Particular solutions in a convex hexagon

The vertices are A(0, 0), B(6, 0), C(7, 5), D(3, 5), E(1, 4) and F(0, 3), anticlockwise. Enclose the lowest eigenvalues of the continuum −∇² with hard walls.

Bounds are rounded outwards (lower ones down, upper ones up), and the relative error ε is rounded up.

In polar coordinates about a corner, with θ = 0 on the next side and continuous across the polygon, write [ν] = J_ν(0.821r) sin νθ. If ν is a multiple of 180°/angle, this vanishes on both adjacent sides. The sum u of the terms below solves −∇²u = 0.821²u exactly, and is fitted to be small on the walls. Every fit starts from an accurate finite-element estimate of the level.

corner | angle | terms | r, θ at (3.5, 2.5) | value there
A | 90° | 0.11[2] + 0.19[4] | 4.301, 35.5° | 0.072
B | 101.31° | 1.63[1.777] − 0.78[3.553] | 3.536, 56.3° | 0.853
C | 78.69° | −0.36[2.287] | 4.301, 35.5° | −0.166
D | 153.43° | 0.62[1.173] − 0.32[2.346] − 1.05[3.519] | 2.550, 74.7° | 0.419
E | 161.57° | −0.44[1.114] + 0.88[2.228] + 0.42[3.342] | 2.915, 104.0° | −0.483
F | 135° | 0.37[4/3] − 0.58[8/3] | 3.536, 81.9° | 0.295

side | u at its midpoint, corner by corner | proved bound on its size along the side
AB | −0.0255 + 0.1919 − 0.0400 − 0.1225 = 0.0039 | 0.0060
BC | 0.0597 − 0.0181 − 0.0255 − 0.0185 = −0.0024 | 0.017
CD | −0.022 − 0.043 − 0.134 + 0.198 = −0.001 | 0.023
DE | −0.025 − 0.007 − 0.032 + 0.080 = 0.016 | 0.022
EF | 0.003 + 0.050 − 0.001 − 0.022 = 0.030 | 0.031
FA | 0.1899 + 0.0775 − 0.4309 + 0.1716 = 0.0081 | 0.018

On the disc of radius 2.45 about (3.5, 2.5), the angular mean of u is 0.990 J₀(0.821r), whose square integrates to 0.990²π×2.45²(J₀² + J₁²), with J₀ = 0.217 and J₁ = 0.576 at the rim. So ‖u‖ ≥ 2.64. Then ε = (wall maximum)√area/‖u‖ ≤ 0.031√30/2.64 ≤ 0.065, and Moler–Payne puts a level between 0.821²/(1 ± ε), in [0.632, 0.721]. It is λ₁, since finite elements prove λ₂ ≥ 1.40. Longer sums, with the wavenumber refitted, give:

terms | relative error ε | lower | upper | time
16 | 0.017 | 0.666 | 0.690 | 0.1 s
24 | 0.0027 | 0.6761 | 0.6799 | 0.2 s
32 | 2.7×10⁻⁵ | 0.677951 | 0.677989 | 0.2 s
40 | 1.1×10⁻⁶ | 0.6779694 | 0.6779709 | 0.2 s
48 | 9.3×10⁻⁸ | 0.67797008 | 0.67797022 | 0.3 s

With one corner left out and all 32 terms placed at the others, ε is 0.023 without D (ν = 1.173), 0.014 without E (ν = 1.114), 0.012 without F (ν = 4/3), 0.0036 without B (ν = 1.777), 0.00077 without C (ν = 2.287) and 0.00020 without A (ν = 2).

Higher levels are enclosed in the same way, and numbered by finite-element bounds on their neighbours.

level | the one before ≤ | the next ≥ | ε, 48 terms | enclosure
2 | 0.678 | 1.94 | 5.4×10⁻⁷ | 1.4194676 to 1.4194692
3 | 1.42 | 2.44 | 2.0×10⁻⁶ | 1.9679362 to 1.9679442
4 | 1.97 | 2.96 | 1.9×10⁻⁶ | 2.4782483 to 2.4782579